Ground-space overlaps and the gap of a 5-state chain with a matrix-product ground state

On an infinite chain with the states |0⟩, |1⟩, |2⟩, |3⟩, |4⟩, Ω has amplitudes ⋯A(s₁)A(s₂)⋯, where
A(0) = [[1,0,0], [0,2,0], [0,0,1]]
A(1) = [[0,1,0], [0,0,−1], [−1,0,0]]
A(2) = [[0,1,0], [0,0,−1], [1,0,0]]
A(3) = [[0,0,2], [1,0,0], [0,1,0]]
A(4) = [[0,0,1], [−2,0,0], [0,−1,0]]
In H = Σhᵢ, each h projects 2 adjacent sites on the kernel of their density matrix in Ω. Bound the bulk gap Δ.

All bounds are rounded outwards (lower ones down, upper ones up). Percentages come from the printed bounds.

The entries of A(s₁)A(s₂) give the 2-site states that occur in Ω:
(1,1): |00⟩ + |13⟩ − 2|14⟩ + |23⟩ − 2|24⟩ − 2|31⟩ + 2|32⟩ − |41⟩ + |42⟩
(1,2): |01⟩ + |02⟩ + 2|10⟩ + 2|20⟩ + 2|33⟩ − 2|34⟩ + |43⟩ − |44⟩
(1,3): 2|03⟩ + |04⟩ − |11⟩ − |12⟩ − |21⟩ − |22⟩ + 2|30⟩ + |40⟩
(2,1): 2|03⟩ − 4|04⟩ + |11⟩ − |12⟩ + |21⟩ − |22⟩ + |30⟩ − 2|40⟩
(2,2): 4|00⟩ − |13⟩ + |14⟩ − |23⟩ + |24⟩ + |31⟩ + |32⟩ − 2|41⟩ − 2|42⟩
(2,3): −2|01⟩ − 2|02⟩ − |10⟩ − |20⟩ + 2|33⟩ + |34⟩ − 4|43⟩ − 2|44⟩
(3,1): −|01⟩ + |02⟩ − |10⟩ + |20⟩ + |33⟩ − 2|34⟩ − |43⟩ + 2|44⟩
(3,2): |03⟩ − |04⟩ − |11⟩ − |12⟩ + |21⟩ + |22⟩ + 2|30⟩ − 2|40⟩
(3,3): |00⟩ − 2|13⟩ − |14⟩ + 2|23⟩ + |24⟩ − |31⟩ − |32⟩ + |41⟩ + |42⟩
They span 9 of 25 dimensions. Products of length 2 span all 3×3 matrices and 3 sites have exactly 9 zero-energy states. So on any longer stretch those differ only by their end indices, and Ω is the infinite chain's only one.

Lower bounds. Let εₘ be the least nonzero level of m consecutive terms with open ends. Terms more than 1 apart commute, so their products are ≥ 0, and ‖h‖ ≤ 1. Squaring the block and adding its translates, as Knabe did, then gives Δ ≥ (mεₘ − 1)/(m − 1), which no length below makes positive. A semidefinite program also finds a γ for which H² − γH splits into positive m-term pieces and positive distant products, so Δ ≥ γ.
m | largest matrix | εₘ ≥ | unknowns in the program | γ | seconds
2 | 42 | 0.1336 | 51 | fails (≈ −0.49) | 0.05
3 | 209 | 0.1545 | 2301 | 0.0853 | 6

The transfer map E(X) = ΣA(s)XA(s)ᵀ is [[1,2,5], [5,4,2], [2,2,1]] on X₁₁,X₂₂,X₃₃ and [[2,−2,0], [3,2,0], [0,1,1]] on X₁₂,X₂₃,X₃₁ (likewise transposed). From (x + 1)²(x − 1)²(x − 8)(x² − 4x + 10)² = 0 its top eigenvalue is λ = 8, with left eigenvector L = diag(1, 1, 1) and right R = diag(8, 13, 6). The next in modulus is 3.16e^(±0.28πi), so the correlation length is 1.08.

Inner products of n-site ground states are entries of Eⁿ, here block by block:
E²: [[21,20,14], [29,30,35], [14,14,15]]; [[−2,−8,0], [12,−2,0], [3,3,1]]
E³: [[149,150,159], [249,248,240], [114,114,113]]; [[−28,−12,0], [18,−28,0], [15,1,1]]
They fix δ = ‖G_XY G_YZ − G_XYZ‖, where G projects on the zero-energy states of adjacent stretches X, Y, Z. Following Fannes, Nachtergaele and Werner, cover the chain by blocks XY of m terms, s = |X| = |Z| sites apart. Each is at least εₘ(1 − G), and those projectors add up to an operator with gap at least 1 − 2δ. Averaging over the s placements gives Δ ≥ (s/m)εₘ(1 − 2δ):
2+1+2 sites: δ ≤ 0.695, no bound
2+2+2 sites: δ ≤ 0.305, Δ ≥ (2/3)·0.1545·0.39 ≥ 0.0401
Nachtergaele's martingale method instead sorts an excitation by the leftmost site Z at which it leaves the ground space. If YZ has n sites and m terms, X is infinite and δ√n < 1, then Δ ≥ εₘ(1 − δ√n)²/m:
∞+2+1 sites: δ ≤ 0.329, δ√3 ≤ 0.57, Δ ≥ 0.1336·0.43²/2 ≥ 0.0123
∞+3+1 sites: δ ≤ 0.107, δ√4 ≤ 0.214, Δ ≥ 0.1545·0.786²/3 ≥ 0.0318

One site has density matrix [[66,0,0,0,0], [0,27,11,0,0], [0,11,27,0,0], [0,0,0,45,−17], [0,0,0,−17,51]]/216. A single mode Σₓe^(ikx)(Oₓ − ⟨O⟩)Ω is orthogonal to Ω, so Δ is at most its energy f/S, where f and S are the Fourier sums over all x of ⟨O₀†HOₓ⟩ and of the connected Cₓ = ⟨O₀†Oₓ⟩. Cₓ and S come from unrounded values. The 9 best distinct bounds from the |s⟩⟨t|, with k the best multiple of π/2 or π/3 for each O:
O | ⟨O⟩ | C₀, C₁, C₂ | f | k | S | Δ ≤
|0⟩⟨0| | 11/36 | 275/1296, 91/2592, 13/10368 | 0.2499 + 0.003297 cos k | 0 | 0.2835 | 0.894
|0⟩⟨1| | 0 | 1/8, 23/864, −1/256 | 0.122 + 0.0183 cos k | π/3 | 0.171 | 0.767
|0⟩⟨2| | 0 | 1/8, 23/864, −11/2304 | 0.1220 + 0.02770 cos k | π/3 | 0.1693 | 0.803
|0⟩⟨3| | 0 | 5/24, 11/288, 5/864 | 0.207 + 0.0158 cos k | 0 | 0.289 | 0.771
|0⟩⟨4| | 0 | 17/72, 1/18, 0 | 0.2365 + 0.03531 cos k | π/3 | 0.3128 | 0.813
|3⟩⟨0| | 0 | 11/36, 11/288, 5/864 | 0.326 − 0.0655 cos k | 0 | 0.387 | 0.674
|3⟩⟨2| | 0 | 1/8, −1/192, −0.00731 | 0.1334 − 0.01086 cos k | π/3 | 0.1349 | 0.949
|4⟩⟨0| | 0 | 11/36, 1/18, 0 | 0.292 − 0.0264 cos k | 0 | 0.391 | 0.680
|4⟩⟨2| | 0 | 1/8, −1/48, −1/108 | 0.1288 − 0.03851 cos k | π/2 | 0.1425 | 0.904
Optimizing a plane wave of one tensor that replaces the A's on 1, 2, 3 sites (36, 180, 900 parameters, 8 s) gives Δ ≤ 0.184, 0.166, 0.164 at k = π/4.

So 0.0853 ≤ Δ ≤ 0.164, a width of 48% of the upper bound. Overlapping blocks reach 24% of the upper bound, and the martingale method 19%.